Bounds on the magnetization curve of the spin-3/2 Heisenberg antiferromagnet on the pyrochlore lattice

Spins 3/2 sit on the infinite pyrochlore lattice (corner-sharing tetrahedra). Its 3D cell has four sites (A1 to A4), and A2(0,0,−1) is A2 shifted by (0,0,−1) cells. Each cell's twelve bonds are equivalent, with J = 1: A1–A2, A1–A2(0,0,−1), A1–A3, A1–A3(1,0,0), A1–A4, A1–A4(0,1,0), A2–A3, A2–A3(1,0,1), A2–A4, A2–A4(0,1,1), A3–A4, A3–A4(−1,1,0).
H = Σ J Sᵢ·Sⱼ − h Σ Sᶻᵢ counts each bond once, with ħ = 1. Bound the ground-state energy per site e at every h ≥ 0, and the field h* at which all spins become polarized.

Decimal bounds and ranges are rounded outwards (lower ends down, upper ends up). Gaps come from the rounded bounds.

Let c be the mean of ⟨S·S⟩ over the bonds, and m that of ⟨Sᶻ⟩. Then e = 3c − hm. A piece with total spin T has Tᶻ ≤ T, so any rising line under its levels, plotted against T, is an operator inequality in Tᶻ. Averaged over the piece's symmetry copies, it holds for these means in any state. S₁, S₂, … are a piece's spins as listed, and a sum of spins shares its letter with its quantum number.

The bond A1–A2 has levels −15/4, −11/4, −3/4, 9/4 at T = 0, 1, 2, 3, so c ≥ max[−15/4, 2m − 15/4, 4m − 19/4, 6m − 27/4].
(a) On the tetrahedron {A1, A2, A3, A4}, T = S₁+S₂+S₃+S₄ gives S₁·S₂ + S₁·S₃ + S₁·S₄ + S₂·S₃ + S₂·S₄ + S₃·S₄ = (1/2)T(T+1) − 15/2. Its lowest level for each T is −15/2, −13/2, −9/2, −3/2, 5/2, 15/2, 27/2 at T = 0, 1, 2, 3, 4, 5, 6, and Tᶻ averages to 4m. So
  6c ≥ max[−15/2, 4m − 15/2, 8m − 17/2, 12m − 21/2, 16m − 27/2, 20m − 35/2, 24m − 45/2].

Minimizing e under these, with c ≤ 9/4 and |m| ≤ 3/2, gives a broken line:
h | optimal c | optimal m | e ≥
0 to 2 | −5/4 | 0 | −15/4
2 to 4 | −13/12 | 1/4 | −13/4 − (1/4)h
4 to 6 | −3/4 | 1/2 | −9/4 − (1/2)h
6 to 8 | −1/4 | 3/4 | −3/4 − (3/4)h
8 to 10 | 5/12 | 1 | 5/4 − h
10 to 12 | 5/4 | 5/4 | 15/4 − (5/4)h
above 12 | 9/4 | 3/2 | 27/4 − (3/2)h
As e is concave in h, and its slope is at least −3/2, only the corners need proof, each by a positive combination of the inequalities. For example:
  h = 0: e = 3c ≥ −15/4
  h = 6: e = 3(c − 2m) ≥ −21/4
  h = 12: e = 3(c − 4m) ≥ −45/4

Trial states give upper bounds. In the cone state the spins have azimuth 0° at A1, 0° at A2, 180° at A3, 180° at A4 in every cell, and one polar angle θ. So e ≤ −(9/4) sin²θ + (27/4) cos²θ − (3/2)h cos θ, which is least at cos θ = (1/12)h, up to 1.
State 1 has A1 and A2 down and the rest up: c = −3/4 and m = 0, so e ≤ −9/4.
State 2 has A1 down and the rest up: c = 0 and m = 3/4, so e ≤ −(3/4)h.
State 3 has all spins up: c = 9/4 and m = 3/2, so e ≤ 27/4 − (3/2)h.

The pieces are added one at a time below. Gaps are relative to 2.250, the size of the trial energy at h = 0. The last column is what the inequalities allow once e is at most the trial energy, before that is rounded.
h | e ≥ from bonds | with (a) | e ≤ | gap | m over its saturated value
0 | −11.250 | −3.750 | −2.250 (state 1) | 67% | ≤ 0.34
2 | −11.250 | −3.750 | −2.500 (cone) | 56% | ≤ 0.46
4 | −11.250 | −4.250 | −3.250 (cone) | 44% | ≤ 0.59
6 | −11.250 | −5.250 | −4.500 (state 2) | 33% | 0.12 to 0.71
8 | −12.250 | −6.750 | −6.250 (cone) | 22% | 0.33 to 0.84
10 | −13.250 | −8.750 | −8.500 (cone) | 11% | 0.58 to 0.92

Above h = 12 the lower bound equals the polarized state's energy, so h* ≤ 12. The cone is lower than that state up to h = 12. So h* = 12 exactly.